The Neumann gap of a nonomino

· · A ·
· B C D
E F G H
I · · ·

With ∂ψ/∂n = 0 on the boundary of these 9 unit squares, the continuum −∇² has λ₁ = 0. Bound λ₂. Refine the bounds with high-order elements.

Bounds are rounded outwards (lower ones down, upper ones up). Widths come from the printed bounds.

Let m be the mean of ψ on a square. Over adjacent pairs, Σ(m − m′)² ≤ ∫|∇ψ|², and the variance within the squares is at most ∫|∇ψ|²/π². Adding the variances between and within them gives 1/λ₂ ≤ 1/a + 1/π², where a is the gap of the squares' graph Laplacian.

Dropping BF and DH leaves a tree. Join every pair of squares by its path. By Cauchy–Schwarz, 9/a is at most the largest total length of the paths through one link.

link | smaller side | sizes | each side's summed distances to it | total length
CG | ABCD | 4, 5 | 3, 7 | 4×5 + 5×3 + 4×7 = 63
FG | EFI | 3, 6 | 3, 8 | 3×6 + 6×3 + 3×8 = 60
EF | EI | 2, 7 | 1, 14 | 2×7 + 7×1 + 2×14 = 49
EI | I | 1, 8 | 0, 21 | 8 + 21 = 29
AC | A | 1, 8 | 0, 14 | 8 + 14 = 22
BC | B | 1, 8 | 0, 14 | 8 + 14 = 22
CD | D | 1, 8 | 0, 14 | 8 + 14 = 22
GH | H | 1, 8 | 0, 13 | 8 + 13 = 21

So a ≥ 1/7 and λ₂ ≥ 0.140. The full Laplacian has the diagonal (1, 2, 4, 2, 2, 3, 3, 2, 1). With 0.319 taken off it, the pivots are 0.681, 1.68, 1.62, 1.06, 1.68, 1.15, −0.481, 9.45, 0.0018. Only G's is negative, so a > 0.319 and λ₂ ≥ 0.309. From above, try a bilinear ψ with these corner values:

  ·   · −11 −10   ·
  ·   0  −6 −10 −12
 18   8  −2  −9 −12
 21  16   0  −9 −12
 23  24   ·   ·   ·

Summed from A to I, ∫|∇ψ|² = (76 + 616 + 228 + 40 + 544 + 1200 + 394 + 54 + 210)/6 = 1681/3, ∫ψ² = (3112 + 304 + 1752 + 4180 + 9196 + 1680 + 1096 + 3996 + 15972)/36 = 10322/9 and ∫ψ = 0. Without its mean, ψ gives λ₂ ≤ 0.489. On triangles of diameter h, Crouzeix–Raviart elements with Liu's correction, and conforming linear ones, give these lower and upper bounds:

h | edges | lower | upper | width/upper | time
1 | 62 | 0.367 | 0.491 | 25% | 20 ms
1/2 | 232 | 0.397 | 0.445 | 11% | 20 ms
1/4 | 896 | 0.410 | 0.429 | 4.4% | 30 ms
1/8 | 3520 | 0.4155 | 0.4225 | 1.7% | 0.2 s (also bounding λ₃ to λ₆)

The finest mesh also proves λ₃ ≥ ρ = 1.16. For a normalized trial state u of energy Λ < ρ and a field σ with div σ = −Λu and σ·n = 0 on the walls, let η² = ∫|σ − ∇u|². Lehmann–Goerisch gives 1/λ₂ ≤ 1/Λ + ρη²/(Λ²(ρ − Λ)).

degree | triangles | η² | lower | upper Λ | width/upper | time
2 | 36 | 0.013 | 0.408 | 0.428 | 4.7% | 20 ms
3 | 132, graded | 0.0001714 | 0.41873 | 0.4190078 | 0.066% | 30 ms
4 | 228, graded | 4.7×10⁻⁶ | 0.4188797 | 0.4188871 | 0.0018% | 80 ms